Weighted cluster bounds for the periodic Anderson model on the rectangular lattice at n = 2

Spin-½ electrons move on an infinite two-dimensional lattice. Each site i also has a second orbital, labelled i′. The bond vectors, in the lattice basis, are of two types:
  α (chains): (1,0), with t = 1
  β (between chains): (0,1), with t = 0.5
Each site has four bonds.

  H = −Σ_bonds t T_ij + Σ_sites [U₂ d_i′ − v T_ii′],

with T_ij = Σ_σ (c†_iσ c_jσ + h.c.), n_i = n_i↑ + n_i↓ and d_i = n_i↑ n_i↓. Here U₂ = 6 and v = 0.75. There are n = 2 electrons per site, and e is the ground-state energy per site. How well do clusters of 2 to 4 sites, and stars, bound e from below?

Bounds are rounded outwards (lower ones down, upper ones up), and levels are rounded down unless marked “about”. Unless stated otherwise, gaps and percentages come from the printed numbers.

Single bonds. Sharing each site's terms equally among its bonds writes H − μ Σ (n_i + n_i′), with μ = 1, as a sum of two-site operators h.
  α, 1 per cell: h = −T_12 − 0.1875(T_11′ + T_22′) + 1.5(d_1′ + d_2′) − 0.25(n_1 + n_1′ + n_2 + n_2′). With N = 0 to 8 electrons the lowest levels are 0, −0.75 − 0.0625√73 ≥ −1.2841, −2.5676, −2.8419, −3.0524, −2.3976, −1.5835, −0.3125 and 1.
  β, 1 per cell: h = −0.5 T_12 − 0.1875(T_11′ + T_22′) + 1.5(d_1′ + d_2′) − 0.25(n_1 + n_1′ + n_2 + n_2′). The levels are 0, −0.8125, −1.6219, −1.9140, −2.1026, −1.9026, −1.5521, 0.25 − 0.0625√73 ≥ −0.2841 and 1.
A cell has ⟨Σ (n_i + n_i′)⟩ = 2, so e ≥ −3.0524 − 2.1026 + 1 × 2 = −3.1550.

Stars. Give each site its own terms, with μ = 0.4, and half of each of its bonds. Its neighbours then enter through a single orbital 2, with hopping ½√(Σt²).
  Σt² = 2 × 1² + 2 × 0.5², so h = −√0.625 T_12 − 0.75 T_11′ + 6 d_1′ − 0.4(n_1 + n_1′), with lowest levels 0, −1.4048, −2.6839, −2.7285, −2.3215, −1.2940 and 4.4 for N = 0 to 6.
So e ≥ −2.7285 + 0.4 × 2 = −1.9285.

Upper bounds come from trial states. Uncorrelated sites, filled at random so as to minimize just the on-site terms, have energy about −1.1423. A Hartree–Fock state in a doubled cell (local spins up to 0.39 per orbital, hardly any net spin) gives e ≤ −1.6819. Separate strips holding 3/4 of the bonds, in matrix-product states of bond dimension 120, give e ≤ −1.6960. A gap is the distance from a lower bound to −1.6960, relative to the energy −1.1423 + 1.6960 = 0.5537 gained over the uncorrelated sites.

Anderson's clusters. Averaging a ground state over the lattice's symmetries keeps its energy and gives equivalent terms equal means. So if a cluster operator h has the same total coefficient, for each type of term, as one cell of H − μ Σ (n_i + n_i′), then e − 2μ = ⟨h⟩, which is at least the lowest level λ of h over all sectors of particle number and Sᶻ. Each bound has its own best μ, and a cluster's means refer to a mixture of the lowest states of h with the right density. The table gives the lower bound on e when each total is shared equally, and when the shares are optimized. Sites are named by position, so 10 is the site at (1,0).
row | sites | shape | bonds | largest sector | equal weights | optimized | gap | seconds
(a) | 00 01 10 | path | 1α 1β | 400 | −2.6782 | −2.4856 | 143% | 0.9
(b) | 00 01 10 11 | 4-ring | 2α 2β | 4900 | −2.2646 | −2.2646 | 103% | 2
(c) | 01 10 11 21 | star | 2α 1β | 4900 | −2.3242 | −2.0559 | 65% | 50
At equal size, optimized (c) beats (b) despite having fewer bonds. No row reaches the star bound.

Number the sites as listed, from 1. Row (a) has bonds α 13, β 12. In its certificate, at μ = 0.51, h is the sum over rows of the coefficient times the average of the operators.
operators | equal share | mean at equal shares (uncertified) | optimized coefficient, rounded
T_ii′, total −0.75:
  T_11′ | 1/3 | 0.37 | −0.62
  T_22′ | 1/3 | 1.42 | 0
  T_33′ | 1/3 | 0.48 | −0.13
d_i′, total 6:
  d_1′ | 1/3 | 0.004 | 4.73
  d_2′ | 1/3 | 0.01 | 0.02
  d_3′ | 1/3 | 0.01 | 1.25
n_i, total −0.51:
  n_1 | 1/3 | 1.02 | −0.35
  n_2 | 1/3 | 1.37 | 0.02
  n_3 | 1/3 | 1.12 | −0.18
n_i′, total −0.51:
  n_1′ | 1/3 | 0.97 | −0.3
  n_2′ | 1/3 | 0.59 | 0
  n_3′ | 1/3 | 0.93 | −0.21
The terms that leave no choice add −T_13 − 0.5 T_12.
With 0, 1, 2, … electrons the lowest levels are about 0.00, −1.55, −3.08, −3.34, −3.496, −3.507, −3.507, −3.499, −3.479, −2.79, −1.76, −0.55, 3.96. The proved minimum gives e ≥ −3.5068 + 0.51 × 2 = −2.4868. A separate certificate, not shown, has less rounded coefficients, and its own minimum over all particle numbers gives −2.4856. Equal weights let ⟨T_22′⟩ exceed ⟨T_11′⟩ by 1.05, and the optimum brings both to about 0.62.

Reweighting (a) gains 0.1926, or 20% of its gap at equal weights. By the unrounded bounds of separate runs, reweighting only T_ii′ gives 62% of that gain, only n_i with n_i′ gives 42% and only d_i′ gives 1%. Reweighting all but T_ii′ gives 48%, all but n_i with n_i′ gives 67% and all but d_i′ gives 89%.

The gap 0.7896 of (a) splits among the terms of H by the difference of their uncertified means:
term | coefficient per site | mean in the bound | in the best trial state | part of the gap
T_ii′ | −0.75 | 0.619 | 1.076 | −0.343
T_ij on α bonds | −1 | 1.591 | 0.867 | 0.724
T_ij on β bonds | −0.5 | 0.937 | 0.168 | 0.385
d_i′ | 6 | 0.006 | 0.010 | 0.024

Result: −1.9285 ≤ e ≤ −1.6960, a gap of 42%. The lower bound comes from the stars, as worked above. The best mean-field energy found, −1.6819, is too high by 0.0141 to 0.2466.